Quenched free energy of a disordered three-leg Ising ladder

Ising spins ± sit on an infinite three-leg ladder. A step adds a row of three, with weight x for each equal pair along a leg, u if its first two spins are equal and v if its last two are. Steps are independently of type A with u = 6, B with u = 2 or C with u = 4, equally likely, and x = 4 and v = 2 throughout. Bound γ = lim ⟨ln Z⟩/N = −βf per step.

Bounds are rounded outwards (lower ones down, upper ones up), as are the least and greatest ratios below. Gaps come from the printed numbers.

The state is the last row up to reversal of all spins, +++, ++−, +−− or +−+. From the old state (row) to the new (column), the transfer matrices are A = [780 120 40 20; 240 390 40 20; 240 120 130 20; 240 120 40 65], B = [260 40 40 20; 80 130 40 20; 80 40 130 20; 80 40 40 65] and C = [520 80 40 20; 160 260 40 20; 160 80 130 20; 160 80 40 65].

By Jensen, averaging Z itself bounds γ from above: (1/3)A + (1/3)B + (1/3)C = [520 80 40 20; 160 260 40 20; 160 80 130 20; 160 80 40 65] has top eigenvalue 592.0202, so γ ≤ 6.3836. Multiplying each type's matrix by some c > 0 only adds ⟨ln c⟩ to γ, but can improve this annealed bound (Morita). Annealing shifts the types' frequencies to 0.490, 0.177 and 0.333, and c = (2, 6, 3) counters that. It gives [4680 720 440 220; 1440 2340 440 220; 1440 720 1430 220; 1440 720 440 715]/3, with eigenvalue 1801.5111, and subtracting (1/3) ln 2 + (1/3) ln 6 + (1/3) ln 3 leaves γ ≤ 6.3019. Such weights on runs of 2 and 3 steps give 6.3011718 and 6.3011715. From below, ln Z is convex in the entries' logarithms, so each entry may be replaced by its geometric mean: [472.45135 72.684824 40 20; 145.36965 236.22568 40 20; 145.36965 72.684824 130 20; 145.36965 72.684824 40 65] has eigenvalue 541.2865, and γ ≥ 6.2939.

End the product of matrices with the column e = (2, 1, 1, 1), which doesn't change γ. A step M after the k steps W multiplies Z by a weighted mean of the ratios of WMe's components to We's, whatever came earlier. So the mean logarithms of the least and greatest ratio bound γ.
k = 0: Ae = (1740, 930, 750, 705): 705 to 930; Be = (620, 350, 350, 305): 305 to 350; Ce = (1180, 640, 550, 505): 505 to 640. So (1/3) ln 705 + (1/3) ln 305 + (1/3) ln 505 ≤ γ ≤ (1/3) ln 930 + (1/3) ln 350 + (1/3) ln 640, or 6.167 ≤ γ ≤ 6.385.
k = 1: AAe = (1512900, 824400, 640800, 605025): 4272/5 to 886.452; ABe = (545700, 305400, 242400, 224625): 9095/29 to 328.388; ACe = (1029300, 564900, 441600, 414825): 588.404 to 607.420; BAe = (533700, 304200, 288000, 252225): 5760/7 to 6084/7; BBe = (195300, 115200, 115200, 97425): 315 to 2304/7; BCe = (364500, 209700, 201600, 174825): 573.196 to 4194/7; CAe = (1023300, 564300, 464400, 428625): 9288/11 to 881.719; CBe = (370500, 210300, 178800, 161025): 313.983 to 328.594; CCe = (696900, 387300, 321600, 294825): 583.811 to 605.157. The unrounded ratios give 6.283 ≤ γ ≤ 6.326.

Gaps are relative to the plain annealed bound's excess over the last row's midpoint, 0.0824.
k | sequences | γ ≥ | γ ≤ | gap | time
1 | 9 | 6.283 | 6.326 | 52% | <0.01 s
2 | 27 | 6.297 | 6.310 | 16% | <0.01 s
3 | 81 | 6.3002 | 6.3042 | 4.9% | <0.01 s
4 | 243 | 6.3008 | 6.3023 | 1.8% | <0.01 s
5 | 729 | 6.30107 | 6.30159 | 0.63% | <0.01 s
6 | 2,187 | 6.30113 | 6.30133 | 0.24% | <0.01 s
7 | 6,561 | 6.301158 | 6.301231 | 0.089% | 0.02 s
8 | 19,683 | 6.301166 | 6.301194 | 0.034% | 0.07 s
10 | 177,147 | 6.3011706 | 6.3011747 | 0.0050% | 0.6 s

The periodic chain ABC grows at 6.2994 per step, below γ. Long pure stretches, with eigenvalues 871.0658, 318.6430 and 592.0202, give 6.3058, above γ.